Consistent marginals for a spin-½ Heisenberg strip with four sites, one triangle, one square and one pendant spin per cell

Each cell n ∈ ℤ has spins aₙ, bₙ, cₙ and dₙ of length ½ (ħ = 1), and

H = Σₙ [−aₙ·bₙ − aₙ·cₙ − aₙ·aₙ₊₁ + 0.75 bₙ·cₙ − cₙ·dₙ − cₙ·cₙ₊₁].

Bound the ground-state energy per cell, e, by requiring a cluster's density matrix to look translation invariant.

Gaps and percentages come from the printed, rounded numbers, unless stated otherwise.

On the consecutive sites a₁, b₁, c₁, d₁, a₂, b₂, c₂ (written a₁…c₂), sharing each term equally among its copies gives

K = −(1/2) (a₁·b₁ + a₂·b₂ + a₁·c₁ + a₂·c₂) − a₁·a₂ + (3/8) (b₁·c₁ + b₂·c₂) − c₁·d₁ − c₁·c₂,

whose translates add up to H. The sectors of K begin at −1.098 for total spin ½ (14 multiplets), −1.195604 for 3/2 (14), −1.169 for 5/2 (6) and −1.0625 for 7/2 (1). So e ≥ −1.19561 (bounds are verified and rounded outwards). Averaged over translations, the true state has the same reduced density matrix (marginal) on a₁b₁c₁ and a₂b₂c₂, and minimizing ⟨K⟩ under that condition raises the bound to −1.19118. To see what matters, each row below requires one more operator to have the same mean on all its copies in the cluster. Each was picked for its gain and simplicity, from up to 13 tried at that step.

operator | copies' means in the previous optimal density matrix | e ≥ | part of the full gain so far | lost if only this row is dropped (from unrounded values)
bₙ·cₙ | −0.47, −0.56 | −1.19174 | 87% | 64%
aₙ·bₙ | 0.039, 0.045 | −1.19170 | 88% | 12%
aₙ·cₙ | 0.055, 0.065 | −1.19118 | 100% | 12%

The multipliers of these conditions add terms that cancel between translates. Rounded, they give the certificate

K′ = −0.6 a₁·b₁ − 0.4 a₂·b₂ − 0.6 a₁·c₁ − 0.4 a₂·c₂ − a₁·a₂ + 0.5 b₁·c₁ + 0.25 b₂·c₂ − c₁·d₁ − c₁·c₂.

The sectors of K′ begin at −1.090 for total spin ½, −1.19134 for 3/2, −1.189 for 5/2 and −1.0625 for 7/2. So e ≥ −1.19134. The last row's −1.19118 uses the multipliers before rounding, in a separate certificate.

Matrix-product states of bond dimension χ give e ≤ −1.147 (χ = 2), −1.159 (χ = 4), −1.161 (χ = 8) and −1.1618 (χ = 32). The best product state found has −1.1042, so the correlation energy is about 0.0576. The table's three lower bounds impose no condition, equal means for the terms of H, and equal marginals. The gap from the third to −1.1618 is given relative to the correlation energy.

best cluster tried of each length | states | no condition | terms of H | marginals | gap | time
a₁…c₂ | 128 | −1.19561 | −1.19118 | −1.19118 | 51% | 0.1 s
a₁…d₂ | 256 | −1.189 | −1.189 | −1.189 | 47% | 0.1 s
b₁…b₃ | 512 | −1.348 | −1.215 | −1.176 | 25% | 0.1 s
b₁…c₃ | 1024 | −1.238 | −1.187 | −1.173 | 19% | 0.2 s
b₁…d₃ | 2048 | −1.241 | −1.185 | −1.172 | 18% | 0.9 s
a₁…d₃ | 4096 | −1.178 | −1.175 | −1.1719 | 18% | 6 s

Hence −1.1719 ≤ e ≤ −1.1618. The lower bound comes from the marginals on a₁…d₃, by a separate certificate that is not printed. On a₁…d₃, operators outside H close 23% of the gap left at −1.175.

uncertified mean | optimum on 7 spins | on 12 | trial state
aₙ·bₙ | 0.041 | 0.056 | 0.069
aₙ·cₙ | 0.062 | 0.082 | 0.105
aₙ·aₙ₊₁ | 0.245 | 0.245 | 0.244
bₙ·cₙ | −0.491 | −0.428 | −0.367
cₙ·dₙ | 0.245 | 0.246 | 0.247
cₙ·cₙ₊₁ | 0.229 | 0.222 | 0.221

With coefficient g on O = aₙ·bₙ + aₙ·cₙ + aₙ·aₙ₊₁ + cₙ·dₙ + cₙ·cₙ₊₁, equal marginals within b₁…d₃ and freshly optimized trial states with χ ≤ 16 give:

g | e ≥ | e ≤ | product state | gap | ⟨O⟩ at the optimum | in the trial state
−0.25 | −0.64936 | −0.64880 | −0.38542 | 0.21% | 0.448 | 0.442
−0.5 | −0.7871 | −0.7834 | −0.6042 | 2.1% | 0.647 | 0.630
−1 | −1.172 | −1.161 | −1.1042 | 19% | 0.849 | 0.887
−1.5 | −1.687501 | −1.687499 | −1.687500 | too little correlation energy | 1.218 | 1.250
−2 | −2.312505 | −2.312499 | −2.312500 | too little correlation energy | 1.250 | 1.250